Testing the correlations of five spins 1/2

Let Cᵢⱼ = 4⟨Sᵢ·Sⱼ⟩, with ħ = 1. Does any state have these values?
  (a) C₁₂ = −2.1, C₁₃ = −0.1, C₁₄ = 0, C₁₅ = −0.3, C₂₃ = −0.7, C₂₄ = 0.1, C₂₅ = −0.1, C₃₄ = −2.2, C₃₅ = −0.1, C₄₅ = −0.6
  (b) C₁₂ = −1.9, C₁₃ = 0.1, C₁₄ = 0.4, C₁₅ = −0.7, C₂₃ = −0.5, C₂₄ = −0.6, C₂₅ = −0.5, C₃₄ = −1.5, C₃₅ = −0.6, C₄₅ = −0.3
  (c) C₁₂ = −1.2, C₁₃ = 0, C₁₄ = −1.6, C₁₅ = 0.7, C₂₃ = −1.8, C₂₄ = 0.5, C₂₅ = −1.5, C₃₄ = −1.4, C₃₅ = 0.4, C₄₅ = −2

(a) Each lies in a pair's range, [−3, 1]. The total spin S of a group fixes Σ Sᵢ·Sⱼ over its pairs at [S(S+1) − Σ s(s+1)]/2, and two groups with largest spins a ≥ b have a scalar product of at least −b(a + 1). So sums of C have floors, which the tables test on each group of sites.

For three sites, the sum over all pairs is at least 4·(3/4 − 3·(3/4))/2, at S = 1/2. The sum from each site in turn to the rest, such as C₁₂ + C₁₃, is at least 4·(−1/2)·2.
sites | all pairs ≥ −3 | each site with the rest ≥ −4
1 2 3 | −2.9 | −2.2, −2.8, −0.8
1 2 4 | −2 | −2.1, −2, 0.1
1 2 5 | −2.5 | −2.4, −2.2, −0.4
1 3 4 | −2.3 | −0.1, −2.3, −2.2
1 3 5 | −0.5 | −0.4, −0.2, −0.4
1 4 5 | −0.9 | −0.3, −0.6, −0.9
2 3 4 | −2.8 | −0.6, −2.9, −2.1
2 3 5 | −0.9 | −0.8, −0.8, −0.2
2 4 5 | −0.6 | 0, −0.5, −0.7
3 4 5 | −2.9 | −2.3, −2.8, −0.7

For four sites, the sum over all pairs is at least 4·(0 − 4·(3/4))/2, at S = 0. The sum from each site in turn to the rest, such as C₁₂ + C₁₃ + C₁₄, is at least 4·(−1/2)·(5/2). The three ways of splitting them into two pairs give sums such as C₁₃ + C₁₄ + C₂₃ + C₂₄, of at least 4·(−1)·2.
sites | all pairs ≥ −6 | each site with the rest ≥ −5 | two against two ≥ −8
1 2 3 4 | −5 | −2.2, −2.7, −3, −2.1 | −0.7, −5, −4.3
1 2 3 5 | −3.4 | −2.5, −2.9, −0.9, −0.5 | −1.2, −3.2, −2.4
1 2 4 5 | −3 | −2.4, −2.1, −0.5, −1 | −0.3, −2.9, −2.8
1 3 4 5 | −3.3 | −0.4, −2.4, −2.8, −1 | −2.6, −3.2, −0.8
2 3 4 5 | −3.6 | −0.7, −3, −2.7, −0.8 | −2.3, −3.6, −1.3

For five sites, the sum over all pairs is at least 4·(3/4 − 5·(3/4))/2, at S = 1/2. The sum from each site in turn to the rest, such as C₁₂ + C₁₃ + C₁₄ + C₁₅, is at least 4·(−1/2)·3.
sites | all pairs ≥ −6 | each site with the rest ≥ −6
1 2 3 4 5 | −6.1 | −2.5, −2.8, −3.1, −2.7, −1.1

So no state has them: C₁₂ + C₁₃ + C₁₄ + C₁₅ + C₂₃ + C₂₄ + C₂₅ + C₃₄ + C₃₅ + C₄₅ = −2.1 − 0.1 − 0.3 − 0.7 + 0.1 − 0.1 − 2.2 − 0.1 − 0.6 = −6.1 is 1.7% beyond its floor.

(b) Each lies in a pair's range, [−3, 1].

sites | all pairs ≥ −3 | each site with the rest ≥ −4
1 2 3 | −2.3 | −1.8, −2.4, −0.4
1 2 4 | −2.1 | −1.5, −2.5, −0.2
1 2 5 | −3.1 | −2.6, −2.4, −1.2
1 3 4 | −1 | 0.5, −1.4, −1.1
1 3 5 | −1.2 | −0.6, −0.5, −1.3
1 4 5 | −0.6 | −0.3, 0.1, −1
2 3 4 | −2.6 | −1.1, −2, −2.1
2 3 5 | −1.6 | −1, −1.1, −1.1
2 4 5 | −1.4 | −1.1, −0.9, −0.8
3 4 5 | −2.4 | −2.1, −1.8, −0.9

So no state has them: C₁₂ + C₁₅ + C₂₅ = −1.9 − 0.7 − 0.5 = −3.1 is 3.3% beyond its floor.

(c) Each lies in a pair's range, [−3, 1].

sites | all pairs ≥ −3 | each site with the rest ≥ −4
1 2 3 | −3 | −1.2, −3, −1.8
1 2 4 | −2.3 | −2.8, −0.7, −1.1
1 2 5 | −2 | −0.5, −2.7, −0.8
1 3 4 | −3 | −1.6, −1.4, −3
1 3 5 | 1.1 | 0.7, 0.4, 1.1
1 4 5 | −2.9 | −0.9, −3.6, −1.3
2 3 4 | −2.7 | −1.3, −3.2, −0.9
2 3 5 | −2.9 | −3.3, −1.4, −1.1
2 4 5 | −3 | −1, −1.5, −3.5
3 4 5 | −3 | −1, −3.4, −1.6

For four sites, the sum over all pairs is at least 4·(0 − 4·(3/4))/2, at S = 0. The sum from each site in turn to the rest, such as C₁₂ + C₁₃ + C₁₄, is at least 4·(−1/2)·(5/2). The three ways of splitting them into two pairs give sums such as C₁₃ + C₁₄ + C₂₃ + C₂₄, of at least 4·(−1)·2.
sites | all pairs ≥ −6 | each site with the rest ≥ −5 | two against two ≥ −8
1 2 3 4 | −5.5 | −2.8, −2.5, −3.2, −2.5 | −2.9, −6, −2.1
1 2 3 5 | −3.4 | −0.5, −4.5, −1.4, −0.4 | −2.6, −1.9, −2.3
1 2 4 5 | −5.1 | −2.1, −2.2, −3.1, −2.8 | −1.9, −2, −6.3
1 3 4 5 | −3.9 | −0.9, −1, −5, −0.9 | −1.9, −2.7, −3.2
2 3 4 5 | −5.8 | −2.8, −2.8, −2.9, −3.1 | −2, −6.7, −2.9

For five sites, the sum over all pairs is at least 4·(3/4 − 5·(3/4))/2, at S = 1/2. The sum from each site in turn to the rest, such as C₁₂ + C₁₃ + C₁₄ + C₁₅, is at least 4·(−1/2)·3.
sites | all pairs ≥ −6 | each site with the rest ≥ −6
1 2 3 4 5 | −7.9 | −2.1, −4, −2.8, −4.5, −2.4

So no state has them: C₁₂ + C₁₃ + C₁₄ + C₁₅ + C₂₃ + C₂₄ + C₂₅ + C₃₄ + C₃₅ + C₄₅ = −1.2 − 1.6 + 0.7 − 1.8 + 0.5 − 1.5 − 1.4 + 0.4 − 2 = −7.9 is 32% beyond its floor.